Boundary terms in a cluster bound for the ionic Hubbard model on a chain with triangles, pentagons and four sites per cell at n = 1

Spin-½ electrons move on an infinite one-dimensional lattice with sites A, B, C and D in each cell. Each cell's bonds, with the far end's cell offset in brackets, are of four types:
  α: A–B
  β: A–D, A–D(1)
  γ: B–C, C–B(1)
  δ: B–B(1)
Coordination numbers are 3 for A, 5 for B, and 2 for C and D.

  H = −Σ_bonds t T_ij + Σ_sites [U d_i + ε n_i],

with T_ij = Σ_σ (c†_iσ c_jσ + h.c.), n_i = n_i↑ + n_i↓ and d_i = n_i↑ n_i↓. Here t = 1 and U = 12; ε = 1 on A; ε = −1 on B, C and D. There is n = 1 electron per site, and e is the ground-state energy per site.

Take the cluster A0 B0 C0 B1 D1, with sites numbered 1 to 5 in that order. Sites are named by position, so B1 is site B of cell 1. Which equalities between the means of equivalent operators raise its lower bound on e most, once the weights of H's own terms are optimized?

Bounds are rounded outwards (lower ones down, upper ones up). Gaps and percentages come from the printed numbers.

Averaging a ground state over the lattice's symmetries keeps its energy and gives equivalent terms equal means. So if a cluster operator h has the same total coefficient, for each type of term, as one cell of H − μ Σ n_i, then 4e − 4μ = ⟨h⟩, which is at least the lowest level λ of h over all sectors of particle number and Sᶻ. Each bound has its own best μ, and a cluster's means refer to a mixture of the lowest states of h with the right density. The cluster has the bonds α 12, β 15, γ 23 34, δ 24. Equal weights give
  h = −(T_12 + T_23 + T_24 + T_34) − 2 T_15 + 12(d_1 + d_3 + d_5) + 6(d_2 + d_4) + n_1 − 0.5(n_2 + n_4) − (n_3 + n_5) − μ[(n_1 + n_3 + n_5) + 0.5(n_2 + n_4)],
and e ≥ −1.0474 at μ ≈ 3.11. The largest sector has 100 states. Some of the means that should agree are (uncertified)
  T_23 0.182, T_34 0.226.
The optimized weights, at μ = 3.51, round to
  h = −T_12 − 2 T_15 − 1.1 T_23 − 0.9 T_34 − T_24 + 12 d_1 + 10.08 d_2 + 1.92 d_4 + 12 d_3 + 12 d_5 − 2.51 n_1 − 4.19 n_2 − 0.32 n_4 − 4.51 n_3 − 4.51 n_5.
With 0, 1, 2, … electrons the lowest levels are about 0.00, −6.18, −11.78, −15.85, −18.212, −18.210, −16.40, −10.70, −3.21, 5.03, 15.92. The proved minimum gives e ≥ [−18.2116 + 3.51 × 4]/4 = −1.0429. A separate certificate, not shown, has less rounded coefficients, and its own minimum over all particle numbers gives −1.0427.

Upper bounds come from trial states. Uncorrelated sites, filled at random so as to minimize just the on-site terms, have energy −0.5. A Hartree–Fock state (local spins up to 0.49, a net spin of 0.03 per site) gives e ≤ −0.7139. Matrix-product states of bond dimension 16, 40 and 100 give e ≤ −0.7623, −0.7729 and −0.7744. A gap is the distance from a lower bound to −0.7744, relative to the energy −0.5 + 0.7744 = 0.2744 gained over the uncorrelated sites.

If operators F and G are equivalent in the lattice, a multiple of F − G may be added to h, and the best one forces ⟨F⟩ = ⟨G⟩. We write S_i for the spin at i, X_ij = Σ_σ (c†_iσ c_jσ + h.c.) n_i,−σ, Y_ij = Σ_σ (c†_iσ c_jσ + h.c.)(n_i,−σ − n_j,−σ)² and S_ij = ½ c†_i σ c_j + h.c. (σ being the Pauli matrices). For the five types of operator whose means disagree most, among simple ones on up to three orbitals, imposing just the most violated relation gives
  n_4 T_25 − n_2 T_45, with mean 0.197: e ≥ −1.0377;
  n_3 T_25 − n_3 T_45, with mean 0.171: e ≥ −1.0370;
  T_25 − T_45, with mean 0.166: e ≥ −1.0372;
  n_4 S_2·S_5 − n_2 S_4·S_5, with mean 0.139: e ≥ −1.0392;
  n_3 S_2·S_5 − n_3 S_4·S_5, with mean 0.139: e ≥ −1.0392.
Each step below makes such trials and keeps the best, reoptimizing all coefficients. An arrow is a translation, and ~ another symmetry.
step | F | G | their sites | ⟨F⟩, ⟨G⟩ before | both after | lower bound | its rise as a share of the starting gap
1 | n_3 T_25 | n_3 T_45 | C0 B0 D1 ~ C0 B1 D1 | 0.038, −0.133 | −0.016 | −1.0370 | 2.1%
2 | S_4·S_25 | S_2·S_45 | B1 B0 D1 ~ B0 B1 D1 | 0.076, 0.010 | 0.046 | −1.0337 | 1.2%
3 | X_52 | X_54 | D1 B0 ~ D1 B1 | 0.009, −0.055 | −0.011 | −1.0266 | 2.6%
4 | n_4 S_2·S_5 | n_2 S_4·S_5 | B1 B0 D1 ~ B0 B1 D1 | 0.036, −0.036 | 0.002 | −1.0257 | 0.3%
5 | X_25 | X_45 | B0 D1 ~ B1 D1 | 0.029, 0.008 | 0.018 | −1.0246 | 0.4%
6 | n_2 T_45 | n_4 T_25 | B0 B1 D1 ~ B1 B0 D1 | −0.017, −0.027 | −0.022 | −1.0240 | 0.2%
7 | Y_45 | Y_25 | B1 D1 ~ B0 D1 | −0.014, −0.018 | −0.016 | −1.0239 | 0.04%
8 | S_2·S_35 | S_4·S_35 | B0 C0 D1 ~ B1 C0 D1 | 0.004, −0.002 | 0.001 | −1.0239 | 0%

At step 3 the largest mismatch, 0.118 between n_4 S_2·S_5 and n_2 S_4·S_5, would have gained 0.0023, against 0.0071 for the one kept.

Optimizing the weights of H's terms imposes 3 relations and gives −1.0427. Whole families, with P_ij = c†_i↑ c†_i↓ c_j↓ c_j↑ + h.c. and R_kij = c†_k↑ c†_k↓ (c_i↓ c_j↑ + c_j↓ c_i↑) + h.c., add to that:
family | more relations | lower bound | share of that gap closed
+ X_ij | 5 | −1.0304 | 4.6%
+ S_k·S_ij | 5 | −1.0346 | 3.0%
+ n_k T_ij | 5 | −1.0357 | 2.6%
+ d_k T_ij | 5 | −1.0360 | 2.5%
+ T_ij | 1 | −1.0372 | 2.0%
+ R_kij | 5 | −1.0385 | 1.6%
+ n_k S_i·S_j | 5 | −1.0390 | 1.4%
+ S_i·S_j | 2 | −1.0391 | 1.3%
+ Y_ij | 2 | −1.0403 | 0.9%
+ n_i d_j | 5 | −1.0411 | 0.6%
+ d_k S_i·S_j | 5 | −1.0411 | 0.6%
+ P_ij | 2 | −1.0415 | 0.4%
+ n_i n_j | 2 | −1.0419 | 0.3%
+ n_k n_i n_j | 1 | −1.0425 | 0.1%
+ the families on up to two orbitals together | 21 | −1.0244 | 6.8%
+ the families on up to three orbitals together | 52 | −1.0233 | 7.2%
The first eight families' largest mismatches at the optimized weights are X_25 0.061 against X_45 −0.076; S_4·S_25 0.095 against S_2·S_45 −0.023; n_4 T_25 0.061 against n_2 T_45 −0.136; d_4 T_25 0.018 against d_2 T_45 −0.023; T_25 0.036 against T_45 −0.130; R_245 0.009 against R_425 −0.025; n_4 S_2·S_5 0.058 against n_2 S_4·S_5 −0.081; S_2·S_5 0.061 against S_4·S_5 −0.078.
The family d_i d_j, with two relations, gains next to nothing alone and has no row. The last row took 2 s from a warm start, and the eight chosen relations reach 97% of its gain over their starting point.

The gap 0.2489 of the best bound splits among the terms of H by the difference of their uncertified means:
term | coefficient per site | mean in the bound | in the best trial state | part of the gap
d_i on A | 3 | 0.0335 | 0.0184 | −0.045
d_i on B | 3 | 0.0435 | 0.0328 | −0.032
n_i on B | −0.25 | 0.9919 | 1.0077 | −0.004
d_i on D | 3 | 0.0586 | 0.0232 | −0.106
n_i on D | −0.25 | 1.0270 | 1.0105 | 0.004
T_ij on α bonds | −0.25 | 0.1060 | 0.3892 | −0.071
T_ij on β bonds | −0.5 | 1.1255 | 0.4170 | 0.354
T_ij on γ bonds | −0.5 | 0.2101 | 0.4084 | −0.099
T_ij on δ bonds | −0.25 | 1.0693 | 0.1089 | 0.240
Three smaller terms, not listed, make up 0.008.

Result: −1.0233 ≤ e ≤ −0.7744, a gap of 91%. The lower bound comes from adding the families on up to three orbitals together, by a separate certificate that is not shown. The best mean-field energy found, −0.7139, is too high by 0.0605 to 0.3094.